The ¹L terms of g⁶ with Coulomb repulsion in a trap: a test of Hund's first rule by pair counting

Six electrons occupy the 18 states of one l = 4 shell, without spin–orbit coupling. With n_λ the number of pairs of orbital angular momentum λ,
H = 100 n₀ + 37 n₁ + 25 n₂ − 2 n₃ − 5 n₄ − 21 n₅ − 14 n₆ − 21 n₇ + 26 n₈,
scaled and rounded from Coulomb repulsion between nodeless oscillator orbitals, less its monopole part. Bound E, the lowest of the 17 ¹L terms, and compare it with the term that Hund's rules pick.

Bounds are rounded outwards (lower ones down, upper ones up), the certificate's collected terms down, and the distance to Hund's term up. Gaps and percentages come from the printed numbers.

Hund's term ⁷M occurs once and contains the determinant with m = 4, 3, 2, 1, 0, −1 up. That has n₁ = 1, n₃ = 7/3, n₅ = 170/39 and n₇ = 95/13, so E(⁷M) ≈ −212.67.

Minimizing ⟨H⟩ over mean n_λ ≥ 0, under conditions that every state obeys, bounds E from below. Of the 15 pairs, spin 0 makes Y = n₁ + n₃ + n₅ + n₇ = S(S + 1)/2 + 3·6·4/8 = 9 triplets. L = 8 fixes X = 2 n₁ + 6 n₂ + 12 n₃ + 20 n₄ + 30 n₅ + 42 n₆ + 56 n₇ + 72 n₈ at 72 + 6·4·20 = 552. So E ≥ −273.0, at n₅ = 102/13, n₆ = 6 and n₇ = 15/13. The squares of the charge and spin multipoles of rank k ≤ 8 can't be negative: G_k = 6 + 2 Σ R_k n_λ ≥ 0 and G′_k = 18 + 2 (Σ_(λ odd) − 3 Σ_(λ even)) R_k n_λ ≥ 0, with the 6j symbol R_k = 9(−1)^λ{4 4 λ; 4 4 k}. With v particles unpaired (the seniority), the quasi-spin Casimir gives n₀ = (6 − v)(14 − v)/36. The levels divide into 1 with v = 2, 4 with v = 4 and 12 with v = 6, so n₀ ≤ 4/3.

Each step imposes the violated condition that raises the bound most. Bounds come from the unrounded minima.
1. G₂ = 6 + (1540 n₀ + 1309 n₁ + 883 n₂ + 334 n₃ − 230 n₄ − 665 n₅ − 791 n₆ − 392 n₇ + 784 n₈)/770 is −7.53 there. Imposing G₂ ≥ 0 gives E ≥ −202.4, at n₃ = 29/33, n₄ = 6, n₅ = 50/39 and n₇ ≈ 6.84. In its place, G′₅ (which was −2.2) would give −268.6.
2. G₄ = 6 + (2002 n₀ + 1001 n₁ − 299 n₂ − 949 n₃ − 467 n₄ + 581 n₅ + 721 n₆ − 784 n₇ + 196 n₈)/1001 is −2.2 there. Imposing G₄ ≥ 0 gives E ≥ −191.5, at n₂ = 1, n₄ = 52/11, n₅ = 32/13, n₆ = 3/11 and n₇ = 85/13. In its place, G′₃ (which was −4.8) would give −198.3 and G₅ (which was −0.17) would give −202.1.
Now all 16 hold. For a certificate, subtract the conditions with rounded multipliers, collect terms, and give all 15 pairs the lowest coefficient:
H ≥ H − 20.05 G₂ − 4.967 G₄ + 9.742 (Y − 9) + 0.01295 (X − 552)
≥ −244.929 + 49.966 n₀ + 7.715 n₁ + 3.568 n₂ + 3.909 n₃ + 3.565 n₄ + 3.563 n₅ + 3.563 n₆ + 3.564 n₇ + 5.545 n₈
≥ −244.929 + 15·3.563 ≥ −191.5.

The best ¹L vector in 187 determinants, with n_λ ≈ 0.07, 0.41, 0.58, 1.91, 1.53, 2.62, 2.88, 4.05, 0.94, gives E ≤ −130.9. Its excess of 60.6 over −191.5 comes from the certificate's terms (multiplier times value in the unrounded state), led by 20.05·1.55 for G₂ (51%), 4.967·4.46 for G₄ (37%), 46.403·0.0675 for n₀ (5%), 1.982·0.939 for n₈ (3%) and 4.152·0.415 for n₁ (3%). The linear program (2 ms) leaves a gap of 74% of 81.8, that vector's distance to ⁷M. For O cubic in the fermion operators, O†O + OO† ≥ 0 has no three-body part. These T1 and T2 conditions (0.1 s) raise the bound to −163.4 (gap 40%).
So 49.2 ≤ E − E(⁷M) ≤ 81.8, with the lower bound from the run with T1 and T2, whose own certificate isn't printed. The ¹L terms obey Hund's first rule, as is proved from step 1 on.

Lower and upper bounds on the lowest term of each of these types, measured from ⁷M:
term | how many | linear program | + T1, T2 | at most
¹G | 19 | 22.2 | 57.6 | 77.6
¹H | 13 | 22.0 | 55.9 | 94.1
¹I | 21 | 21.7 | 53.9 | 81.3
¹K | 14 | 21.3 | 51.6 | 90.2
¹L | 17 | 21.1 | 49.2 | 81.8
¹M | 12 | 20.9 | 48.5 | 83.0
¹N | 13 | 20.6 | 48.7 | 83.6
¹O | 7 | 20.3 | 49.0 | 83.7
¹Q | 9 | 20.5 | 49.4 | 66.7